Spin conditions in density-matrix bounds: BBr₂ with Br1–B–Br2 at 150°, (5e, 4o)

The model geometry is C2v, with these bond lengths in Å: each B–Br 1.88. Angle: Br1–B–Br2 126°. From there the angle Br1–B–Br2 is set to 150°. H is the Coulomb Hamiltonian of 5 electrons in the 4 natural orbitals of a ²A₁ CASSCF/cc-pVDZ solution, with 35 inner orbitals (14 a₁, 4 a₂, 4 b₁, 13 b₂) kept full. This finite model is defined by its integrals in double precision, and its lower bounds say nothing about the continuum.

Orbitals (C2v labels; main atomic weights):
1 (a₂): nonbonding π; Br 4p 100%
2 (b₁): π(B–Br); Br 4p 84%, B 2p 16%
3 (a₁): on B; B 2p 62%, B 2s 25%
4 (b₁): π*(B–Br); B 2p 72%, Br 4p 14%, non-valence 14%

The determinant Φ with occupations |2210⟩ and unpaired spins up lies at −5169.4507 hartree. E is H's lowest doublet eigenvalue, in millihartree (mEh) from there, and −E will be called the correlation energy. How much does each way of imposing the spin tighten the lower bound, and can the bounds order the doublet and the quartet of this H?

Energy bounds are rounded outwards (lower ones down, upper ones up). The gaps and percentages that follow come from the printed numbers, and are rounded up where marked ≤.

⟨H⟩ is linear in the one- and two-electron density matrices (the moments), so its minimum under conditions that every state obeys is a lower bound, here certified in interval arithmetic. The minimizing moments are called the optimum. With annihilators a, occupations n = a†a and their total N, ⟨B†B⟩ ≥ 0 for any linear combination B of monomials aa (D), a†a† (Q) or a†a (G). For aaa (T1) or a†aa (T2), the three-electron terms cancel in ⟨B†B + BB†⟩ ≥ 0. T2′ is ⟨B†B + CC†⟩ ≥ 0, where C is of type a†aa and B adds single annihilators to it.

Full CI (5 ²A₁ functions) gives a state Ψ with the leading weights |2210⟩ 0.995, |2012⟩ 0.0025, |0212⟩ 0.0015, |2111⟩ 0.00065 and occupations 1.997, 1.994, 1.000, 0.009. Ψ proves E ≤ −4.126 and is numerically exact, so a lower bound's gap to that is its own slack. The lowest quartet (⁴B₂, led by |1211⟩ 1.00) is at most 303.149.

With only ⟨X(N − 5)⟩ = 0, for X = 1 or a†a, every spin is admitted. ⟨X(S_z − 1/2)⟩ = 0 admits every S ≥ 1/2. ⟨S²⟩ = 3/4 can also be put on spin-averaged moments. One can also fix ⟨S²⟩ together with any S_z of the doublet. In the top component, S_z = 1/2, which is Ψ's and has 3 ↑ and 2 ↓ electrons, ⟨S₋S₊⟩ = 3/4 − 1/2×3/2 = 0, so ⟨XS₊⟩ = 0 as well.

Lower bounds on E, with gaps over the correlation energy:
imposed | moments | DQG | DQG+T1 | DQG+T1+T2′ | seconds | ⟨S²⟩ at DQG
no spin | 35 | −4.311 (4.5%) | −4.218 (2.2%) | −4.127 (≤ 0.025%) | 0.02/0.02/0.04 | 0.75
S², averaged | 35 | −4.291 (4.0%) | −4.218 (2.2%) | −4.127 (≤ 0.025%) | 0.02/0.02/0.04 | 0.75
S_z = 1/2 alone | 70 | −4.127 (≤ 0.025%) | −4.127 (≤ 0.025%) | −4.127 (≤ 0.025%) | 0.03/0.03/0.07 | 0.75
S², S_z = 1/2, S₊ | 70 | −4.127 (≤ 0.025%) | −4.127 (≤ 0.025%) | −4.127 (≤ 0.025%) | 0.02/0.03/0.08 | 0.75

The top component closes 99.4% of the averaged DQG gap.

With averaged moments, the DQG optimum violates T1, for example on orbitals 2 [π(B–Br)], 3 [on B] and 4 [π*(B–Br)]. Take B₁ = a₄↑a₃↓a₂↑ and B₂ = a₄↓a₃↑a₂↑ (braces are anticommutators).
rounded mean of | averaged Ψ | DQG
{B₁†, B₁} = n₂↑n₃↓n₄↑ + (1−n₂↑)(1−n₃↓)(1−n₄↑) = 1 − n₂↑ − n₃↓ − n₄↑ + n₂↑n₃↓ + n₂↑n₄↑ + n₃↓n₄↑ | 0.00119 | 0.00083
{B₂†, B₂} = n₂↑n₃↑n₄↓ + (1−n₂↑)(1−n₃↑)(1−n₄↓) | 0.00086 | 0.00011
{B₁†, B₂} = [n₂↑ + (1−n₂↑)]a†₃↓a†₄↑a₄↓a₃↑ = a†₃↓a†₄↑a₄↓a₃↑ | −0.00022 | 0.00081
In the last column the cross term's size exceeds the Cauchy–Schwarz limit √(0.00083×0.00011) = 0.00030. For B = B₁ − B₂, ⟨B†B + BB†⟩ = 0.00083 + 0.00011 − 2×0.00081 = −0.00068, against 0.00249 in the averaged Ψ.

With averaged moments, the DQG optimum violates T2, for example on orbitals 3 [on B] and 4 [π*(B–Br)]. For B = a†₄↓a₄↑a₃↓, {B†, B} = n₃↓n₄↑(1−n₄↓) + (1−n₃↓)(1−n₄↑)n₄↓ = n₄↓ + n₃↓n₄↑ − n₃↓n₄↓ − n₄↑n₄↓ has the mean 0.0005 in the averaged Ψ, but −0.0008 in that optimum.

The quartet is bounded with averaged moments and ⟨S²⟩ = 15/4. With the top component's bounds and the two trial energies, that encloses its height above the doublet.
conditions | quartet ≥ | at least | at most
DQG | 303.148 | 303.148 − (−4.126) = 307.274 | 303.149 − (−4.127) = 307.276
DQG+T1 | 303.148 | 303.148 − (−4.126) = 307.274 | 303.149 − (−4.127) = 307.276
DQG+T1+T2′ | 303.148 | 303.148 − (−4.126) = 307.274 | 303.149 − (−4.127) = 307.276
DQG proves that the doublet is the lower of the two in these orbitals, and the last rung pins the splitting to a width of 0.002, or 0.00065% of the trial energies' difference.